Consistent marginals for the spin-(1, ½) compass–Heisenberg two-leg ladder

Each cell n ∈ ℤ has spins aₙ and bₙ of lengths 1 and ½ (ħ = 1), and

H = Σₙ [aₙ·aₙ₊₁ + bₙ·bₙ₊₁ − 0.5 (aˣₙaˣₙ₊₁ + bˣₙbˣₙ₊₁ + aᶻₙbᶻₙ) + 1.5 aₙ·bₙ].

Bound the ground-state energy per cell, e, by requiring a cluster's density matrix to look translation invariant.

Gaps and percentages come from the printed, rounded numbers, unless stated otherwise.

On the consecutive sites a₁, b₁, a₂, b₂, a₃ (written a₁…a₃), sharing each term equally among its copies gives

K = (1/2) (a₁·a₂ + a₂·a₃) + b₁·b₂ − (1/4) (aˣ₁aˣ₂ + aˣ₂aˣ₃ + aᶻ₁bᶻ₁ + aᶻ₂bᶻ₂) − (1/2) bˣ₁bˣ₂ + (3/4) (a₁·b₁ + a₂·b₂),

whose translates add up to H. The sectors of K begin at −2.541 for even parity of the number of steps down from all spins up and −2.6099 for odd. So e ≥ −2.6099 (bounds are verified and rounded outwards). Averaged over translations, the true state has the same reduced density matrix (marginal) on a₁b₁a₂ and a₂b₂a₃, and minimizing ⟨K⟩ under that condition raises the bound to −2.5193. To see what matters, each row below requires one more operator to have the same mean on all its copies in the cluster. Each was picked for its gain and simplicity, from up to 13 tried at that step.

operator | copies' means in the previous optimal density matrix | e ≥ | part of the full gain so far | lost if only this row is dropped (from unrounded values)
(aˣₙ)² | 0.54, 0.57, 0.37 | −2.5778 | 35% | 37%
aₙ·bₙ | −0.80, −0.72 | −2.5660 | 48% | 30%
(aᶻₙ)² | 0.641, 0.674, 0.606 | −2.5604 | 55% | 19%
(aᶻₙ)²bˣₙaˣₙ₊₁ | 0.037, −0.028 | −2.5493 | 67% | 15%
bʸₙaʸₙ₊₁ | 0.263, 0.240 | −2.5454 | 71% | 13%
bᶻₙaᶻₙ₊₁ | 0.165, 0.129 | −2.5381 | 79% | 11%
bˣₙaˣₙ₊₁ | 0.060, 0.044 | −2.5354 | 82% | 3%

The multipliers of these conditions add terms that cancel between translates. Rounded, they give the certificate

K′ = 0.5 a₁·a₂ + 0.5 a₂·a₃ + b₁·b₂ − 0.25 aˣ₁aˣ₂ − 0.25 aˣ₂aˣ₃ − 0.5 bˣ₁bˣ₂ + 0.26 a₁·b₁ + 1.24 a₂·b₂ − 0.25 aᶻ₁bᶻ₁ − 0.25 aᶻ₂bᶻ₂ − 0.16 (aˣ₁)² + 0.54 (aˣ₂)² − 0.38 (aˣ₃)² − 0.16 (aᶻ₁)² + 0.36 (aᶻ₂)² − 0.2 (aᶻ₃)² + 0.62 (aᶻ₁)²bˣ₁aˣ₂ − 0.62 (aᶻ₂)²bˣ₂aˣ₃ + 0.66 bʸ₁aʸ₂ − 0.66 bʸ₂aʸ₃ + 0.5 bᶻ₁aᶻ₂ − 0.5 bᶻ₂aᶻ₃ + 0.28 bˣ₁aˣ₂ − 0.28 bˣ₂aˣ₃.

The sectors of K′ begin at −2.5350 for even parity and −2.5356 for odd. So e ≥ −2.5356. The last row's −2.5354 uses the multipliers before rounding, and the full −2.5193 uses all the conditions, in separate certificates.

Matrix-product states of bond dimension χ give e ≤ −2.214 (χ = 2), −2.338 (χ = 4), −2.400 (χ = 8), −2.409 (χ = 16) and −2.410 (χ = 32). The best product state found has −2.000, so the correlation energy is about 0.410. The table's three lower bounds impose no condition, equal means for the terms of H, and equal marginals. The gap from the third to −2.410 is given relative to the correlation energy.

best cluster tried of each length | states | no condition | terms of H | marginals | gap | time
a₁…b₂ | 36 | −2.883 | −2.883 | −2.883 | 115% | 0.3 s
a₁…a₃ | 108 | −2.6099 | −2.584 | −2.5193 | 27% | 0.06 s
b₁…a₄ | 216 | −2.543 | −2.532 | −2.496 | 21% | 0.3 s
b₁…b₄ | 432 | −2.544 | −2.505 | −2.472 | 15% | 2 s

Hence −2.472 ≤ e ≤ −2.410. The lower bound comes from the marginals on b₁…b₄, by a separate certificate that is not printed. On b₁…b₄, operators outside H close 35% of the gap left at −2.505.

uncertified mean (a selection) | optimum on 5 spins | on 7 | trial state
aₙ·aₙ₊₁ | −1.298 | −1.244 | −1.178
bₙ·bₙ₊₁ | −0.362 | −0.296 | −0.282
aˣₙaˣₙ₊₁ | −0.260 | −0.246 | −0.203
bˣₙbˣₙ₊₁ | −0.091 | −0.061 | −0.051
aₙ·bₙ | −0.773 | −0.809 | −0.788
aᶻₙbᶻₙ | −0.249 | −0.255 | −0.209
(aˣₙ)² | 0.561 | 0.568 | 0.559
(aᶻₙ)² | 0.670 | 0.656 | 0.603

The optimum has entropy 1.54 bits on a₁…a₃ but 2.03 on a₁b₁a₂, a drop that no translation-invariant state can have. On b₁…b₄ the drop is 0.45 bits.

With coefficient g on O = aᶻₙbᶻₙ, equal marginals within b₁…a₄ and freshly optimized trial states with χ ≤ 16 give:

g | e ≥ | e ≤ | product state | gap | ⟨O⟩ at the optimum | in the trial state
−0.25 | −2.565 | −2.465 | −2.000 | 22% | −0.291 | −0.240
−0.5 | −2.496 | −2.409 | −2.000 | 21% | −0.264 | −0.208
−0.75 | −2.433 | −2.361 | −2.000 | 20% | −0.235 | −0.180
−1 | −2.378 | −2.319 | −2.000 | 18% | −0.204 | −0.155
−1.5 | −2.293 | −2.254 | −2.000 | 15% | −0.139 | −0.106